An image state above a polarizable sheet

A sheet with screening length r₀ = 50 gives v = 0.25/z − 0.25∫₀^∞ e^(−t) dt/(z + 25t). In atomic units H = −½ d²/dz² + V on the continuum z > 0, with a hard wall at 0 and V = −v. Enclose E, the second level.

Bounds are rounded outwards (lower ones down, upper ones up). Gaps and percentages come from the printed numbers.

Near 0, v ≈ 0.25/z − 0.01 ln(14.04/z), and far out v ≈ 6.25/z² − 312.5/z³. Since V ≥ −0.25/z, the Coulomb level with one node, n = 2, gives E ≥ −0.25²/(2·2²) = −1/128.

Some values, each from the unrounded v:
z | z·v | V
1 | 0.222 | −0.222
4 | 0.184 | −0.0460
9 | 0.150 | −0.0167
20 | 0.112 | −0.00559
30 | 0.0922 | −0.00307
40 | 0.0790 | −0.00198
50 | 0.0693 | −0.00139
90 | 0.0471 | −5.23e-4
200 | 0.0254 | −1.27e-4

Temple's E ≥ ⟨H⟩ − variance/(ρ − ⟨H⟩) needs a floor ρ under all but two levels. Counting nodes in a staircase below V gives ρ = −0.00025.

Lehmann's and Ritz's bounds from z (1 + (α − 0.25)z)exp(−αz), with a geometric sequence of α chosen afresh in each row. The moments (uncertified) are Ritz's, and the variance is that of the mixture with the highest Temple bound. Gaps are relative to the binding at the best upper bound.
functions | first α | ratio | ⟨z⟩ | ⟨v⟩ | variance | lower | upper | gap/binding | seconds, given the α
2 | 0.076 | 3 | 35.9 | 0.00497 | 4.3e-7 | −0.00190 | −0.00157 | 0.21 | 0.01
3 | 0.076 | 3 | 35.9 | 0.00479 | 7.2e-8 | −0.001629 | −0.001574 | 0.035 | 0.01
4 | 0.09 | 1.5 | 34.0 | 0.00504 | 4.6e-8 | −0.001602 | −0.001567 | 0.022 | 0.01
6 | 0.08 | 1.5 | 35.2 | 0.00493 | 1.4e-8 | −0.0015840 | −0.0015758 | 0.0052 | 0.02
9 | 0.05 | 1.5 | 35.7 | 0.00489 | 7.4e-10 | −0.00157788 | −0.00157751 | 2.3e-4 | 0.03
13 | 0.03 | 1.5 | 35.7 | 0.00489 | 2.0e-11 | −0.001577533 | −0.001577518 | 9.5e-6 | 0.05
18 | 0.06 | 1.3 | 35.7 | 0.00489 | 2.8e-12 | −0.0015775205 | −0.0015775184 | 1.3e-6 | 0.07

So −0.0015775205 ≤ E ≤ −0.0015775184. Half of the variance comes from z < 1.4 with two functions, and from z < 0.045 with 18. Relative to the binding energy, the earlier lower bound falls short of the best upper one by 395% (Coulomb). The state is bound by about 42.9 meV, 1.9 nm above the wall on average.

Varying r₀:
r₀ | lower | upper
17.5 | −0.0002829 | −0.0002827
35 | −0.0010106 | −0.0010104
50 | −0.0015776 | −0.0015775
70 | −0.0021947 | −0.0021945
140 | −0.0035555 | −0.0035553